The Jordan–Wigner solution of an XY model with three-spin terms on a square

Each site has a spin ½ with Pauli matrices X, Y, Z, and a string is a product of these. Enclose the lowest eigenvalue E₀ of
  (a) H = −X₁X₂ − X₂X₃ − 3X₃X₄ − X₁X₄ − Y₁Y₂ − Y₂Y₃ + 2Y₃Y₄ + Y₁Y₄ − X₁Z₂X₃ − 3X₂Z₃X₄ − X₁X₃Z₄ − Z₁X₂X₄
  (b) H = −3X₁X₂ − 3X₂X₃ − X₃X₄ − X₁X₄ − Y₁Y₂ − Y₂Y₃ − Y₃Y₄ − Y₁Y₄ − 3X₁Z₂X₃ − X₂Z₃X₄ − 3X₁X₃Z₄ − Z₁X₂X₄
  (c) H = −X₁X₂ − X₂X₃ − X₃X₄ − X₁X₄ − Y₁Y₂ − Y₂Y₃ − Y₃Y₄ − Y₁Y₄ − 3X₁Z₂X₃ − 3X₂Z₃X₄ − 3X₁X₃Z₄ − 3Z₁X₂X₄

Bounds, including intermediate ones, are rounded outwards (lower ones down, upper ones up). Percentages come from the rounded numbers as printed.

(a) Let aⱼ = Z₁⋯Zⱼ₋₁Xⱼ and bⱼ = Z₁⋯Zⱼ₋₁Yⱼ, which all anticommute and square to 1. The parity Π = Z₁Z₂Z₃Z₄ commutes with H. Then X₁X₂ = ia₂b₁, X₂X₃ = ia₃b₂, X₃X₄ = ia₄b₃, X₁X₄ = −ia₁b₄Π, Y₁Y₂ = ia₁b₂, Y₂Y₃ = ia₂b₃, Y₃Y₄ = ia₃b₄, Y₁Y₄ = −ia₄b₁Π, X₁Z₂X₃ = ia₃b₁, X₂Z₃X₄ = ia₄b₂, X₁X₃Z₄ = −ia₁b₃Π, Z₁X₂X₄ = −ia₂b₄Π. So H = Σ Mⱼₖ iaⱼbₖ in each sector. Rotating the a's and the b's separately makes M diagonal, so the levels are Σ ±ε over its singular values ε. The level −Σε has Π = sign det M, and each change of a sign flips Π.

For Π = 1, M = [[0, −1, 1, 1], [−1, 0, −1, 1], [−1, −1, 0, 2], [−1, −3, −3, 0]] and MMᵀ = [[3, 0, 3, 0], [0, 3, 3, 4], [3, 3, 6, 4], [0, 4, 4, 19]], with characteristic polynomial x⁴ − 31x³ + 223x² − 369x = x(x³ − 31x² + 223x − 369). Its roots x = ε² give
  1.54 < ε < 1.55, where x³ − 31x² + 223x − 369 goes from about −1.2 to 1.7
  2.69 < ε < 2.7, where it goes from about 0.35 to −3.4
  4.62 < ε < 4.63, where it goes from about −8.1 to 17
  ε² = 0, so ε = 0
As det M = 0, a zero mode fixes the parity at no cost. The lowest level is at least −1.55 − 2.7 − 4.63 = −8.88 and at most −8.850.

For Π = −1, M = [[0, −1, −1, −1], [−1, 0, −1, −1], [−1, −1, 0, 2], [1, −3, −3, 0]] and MMᵀ = [[3, 2, −1, 6], [2, 3, −1, 2], [−1, −1, 6, 2], [6, 2, 2, 19]], with characteristic polynomial x⁴ − 31x³ + 223x² − 401x + 64. Its roots x = ε² give
  0.42 < ε < 0.43, where it goes from about 0.033 to −2.7
  1.56 < ε < 1.57, where it goes from about −2.9 to 3.1
  2.62 < ε < 2.63, where it goes from about 12 to −10
  4.63 < ε < 4.64, where it goes from about −262 to 287
As det M = −8, no mode need be excited. The lowest level is at least −0.43 − 1.57 − 2.63 − 4.64 = −9.27 and at most −9.230.

So −9.270 ≤ E₀ ≤ −9.230, and the ground state has Π = −1. The term-by-term bound, −17, is 83% deeper than this lower bound.

(b) For Π = 1, M = [[0, −1, 3, 1], [−3, 0, −1, 1], [−3, −3, 0, −1], [1, −1, −1, 0]] and MMᵀ = [[11, −2, 2, −2], [−2, 11, 8, −2], [2, 8, 19, 0], [−2, −2, 0, 3]], with characteristic polynomial x⁴ − 44x³ + 582x² − 2556x + 2401. Its roots x = ε² give
  1.12 < ε < 1.13, where it goes from about 26 to −2.8
  2.52 < ε < 2.53, where it goes from about −1.9 to 25
  3.51 < ε < 3.52, where it goes from about 8.1 to −47
  4.9 < ε < 4.91, where it goes from about −144 to 321
As det M = 49, no mode need be excited. The lowest level is at least −1.13 − 2.53 − 3.52 − 4.91 = −12.09 and at most −12.050.

For Π = −1, M = [[0, −1, −3, −1], [−3, 0, −1, −1], [−3, −3, 0, −1], [−1, −1, −1, 0]] and MMᵀ = [[11, 4, 4, 4], [4, 11, 10, 4], [4, 10, 19, 6], [4, 4, 6, 3]], with characteristic polynomial x⁴ − 44x³ + 462x² − 1308x + 361. Its roots x = ε² give
  0.55 < ε < 0.56, where it goes from about 6.4 to −5.1
  2.01 < ε < 2.02, where it goes from about −18 to 4.0
  3.09 < ε < 3.1, where it goes from about 1.7 to −63
  5.48 < ε < 5.49, where it goes from about −603 to 1146
As det M = −19, no mode need be excited. The lowest level is at least −0.56 − 2.02 − 3.1 − 5.49 = −11.17 and at most −11.130.

So −12.090 ≤ E₀ ≤ −12.050, and the ground state has Π = 1. The term-by-term bound, −20, is 65% deeper than this lower bound.

(c) For Π = 1, M = [[0, −1, 3, 1], [−1, 0, −1, 3], [−3, −1, 0, −1], [1, −3, −1, 0]] and MMᵀ = [[11, 0, 0, 0], [0, 11, 0, 0], [0, 0, 11, 0], [0, 0, 0, 11]], with characteristic polynomial x⁴ − 44x³ + 726x² − 5324x + 14641 = (x − 11)⁴. Its roots x = ε² give
  ε² = 11, so ε = √11, four times
As det M = 121, no mode need be excited. The lowest level is −√11 − √11 − √11 − √11 = −4√11 ≈ −13.2665.

For Π = −1, M = [[0, −1, −3, −1], [−1, 0, −1, −3], [−3, −1, 0, −1], [−1, −3, −1, 0]] and MMᵀ = [[11, 6, 2, 6], [6, 11, 6, 2], [2, 6, 11, 6], [6, 2, 6, 11]], with characteristic polynomial x⁴ − 44x³ + 574x² − 2556x + 2025 = (x − 25)(x − 9)²(x − 1). Its roots x = ε² give
  ε² = 25, so ε = 5
  ε² = 9, so ε = 3, twice
  ε² = 1, so ε = 1
As det M = 45, the lowest mode must be excited. The lowest level is −3 − 3 − 5 + 1 = −10.

So E₀ = −4√11 ≈ −13.2665, and the ground state has Π = 1. The term-by-term bound, −20, is 51% too low.